Which solvable potential comes closest to a power-law potential in two dimensions?

In the continuum in two dimensions, H = −∇² + V(r) (ħ = 1, mass ½), with V(r) = r^(4/3). With n radial nodes, bound the levels (n = 0, m = 0), (n = 1, m = 0), (n = 1, |m| = 1) and (n = 2, m = 0) by pointwise comparison with solvable potentials. Errors, in brackets, are relative to the kinetic energy.

Bounds are rounded outwards (lower ones down, upper ones up). Errors and the gap come from the printed numbers.

Let U be V plus the centrifugal term. If U − W ≥ c everywhere, min–max puts each level above c plus W's level, and U − W ≤ c puts it below. Each c is proved in interval arithmetic, for rounded parameters. Only some of the forms tried are listed. On each side the last is the best, leaving aside any that barely improves on a simpler one. Errors are measured from the middle of the node count's interval.

For n = 0, m = 0, U = r^(4/3) − 0.25/r², and a validated node count gives 1.8401 < E < 1.8402, with a kinetic energy near 0.736.
- The Pöschl–Teller form, W = α²s(s − 1)/sinh²(αr) − α²b(b + 1) sech²(αr), has the level −α²(b − s − 2n)² if b > s + 2n. With α = 0.54, s = 0.5 and b = 3.16: W = −0.0729/sinh²(0.54r) − 3.83325696 sech²(0.54r) and U − W ≥ 3.8089, tightest at r ≈ 0 and 1.5. Adding −(0.54·2.66)² ≈ −2.0632 gives E ≥ 1.745 (13%).
- The oscillator form, W = s(s − 1)/r² + b²r², has the level b(4n + 2s + 1). With s = 0.5 and b = 0.786: W = −0.25/r² + 0.617796r² and U − W ≤ 0.3882, tightest at r ≈ 1.1. Adding 0.786·2 ≈ 1.5720 gives E ≤ 1.961 (16%).
- From above, the search found no gain from moving s away from 0.5 in the oscillator form.
The gap is 29%. This is how far the two best curves lie from U:
r | 0.16 | 0.46 | 0.95 | 1.6 | 2.4
probability inside r | 2% | 15% | 50% | 85% | 98%
Pöschl–Teller, below | 0.058 | 0.128 | 0.080 | 0.005 | 0.380
oscillator, above | 0.317 | 0.164 | 0.012 | 0.098 | 0.733

For n = 1, m = 0, U = r^(4/3) − 0.25/r², and a validated node count gives 4.488 < E < 4.489, with a kinetic energy near 1.80.
- Pöschl–Teller, with α = 0.31, s = 0.5 and b = 8.66: W = −0.024025/sinh²(0.31r) − 8.03930316 sech²(0.31r) and U − W ≥ 8.026, tightest at r ≈ 0 and 2.6. Adding −(0.31·6.16)² ≈ −3.647 gives E ≥ 4.37 (6.6%).
- Oscillator, with s = 0.5 and b = 0.628: W = −0.25/r² + 0.394384r² and U − W ≤ 0.953, tightest at r ≈ 2.2. Adding 0.628·6 ≈ 3.768 gives E ≤ 4.73 (13%).

For n = 1, |m| = 1, U = r^(4/3) + 0.75/r², and a validated node count gives 5.6896 < E < 5.6897, with a kinetic energy near 2.28.
- Pöschl–Teller, with α = 0.21, s = 1.45 and b = 16.1: W = 0.02877525/sinh²(0.21r) − 12.141171 sech²(0.21r) and U − W ≥ 12.7015, tightest at r ≈ 3.2. Adding −(0.21·12.65)² ≈ −7.0570 gives E ≥ 5.644 (2.0%).
- Oscillator, with s = 1.5 and b = 0.596: W = 0.75/r² + 0.355216r² and U − W ≤ 1.175, tightest at r ≈ 2.6. Adding 0.596·8 ≈ 4.768 gives E ≤ 5.95 (11%).
- The trigonometric Rosen–Morse form, W = s(s − 1)α²/sin²(αr) − bα cot(αr), has the level −b²/(2n + 2s)² + α²(n + s)² inside a wall at π/α. With α = 0.56, s = 2.21 and b = 5: W = 0.83859776/sin²(0.56r) − 2.8 cot(0.56r) and U − W ≤ 3.281, tightest at r ≈ 0.86 and 3.3. Adding 1.7976² − (5/6.42)² ≈ 2.625 gives E ≤ 5.91 (9.7%).

For n = 2, m = 0, U = r^(4/3) − 0.25/r², and a validated node count gives 6.765 < E < 6.766, with a kinetic energy near 2.71.
- Pöschl–Teller, with α = 0.22, s = 0.5 and b = 15.7: W = −0.0121/sinh²(0.22r) − 12.689996 sech²(0.22r) and U − W ≥ 12.682, tightest at r ≈ 0 and 3.7. Adding −(0.22·11.2)² ≈ −6.071 gives E ≥ 6.61 (5.7%).
- Trigonometric Rosen–Morse, with α = 0.55, s = 1.6 and b = 4.41: W = 0.2904/sin²(0.55r) − 2.4255 cot(0.55r) and U − W ≤ 4.144, tightest at r ≈ 0.58 and 3.9. Adding 1.98² − (4.41/7.2)² ≈ 3.545 gives E ≤ 7.69 (34%).
- Oscillator, with s = 0.5 and b = 0.567: W = −0.25/r² + 0.321489r² and U − W ≤ 1.434, tightest at r ≈ 3.0. Adding 0.567·10 ≈ 5.670 gives E ≤ 7.11 (13%).

By these comparisons, the step from (n = 1, |m| = 1) up to (n = 2, m = 0) is between 0.70 and 1.47, which proves their order.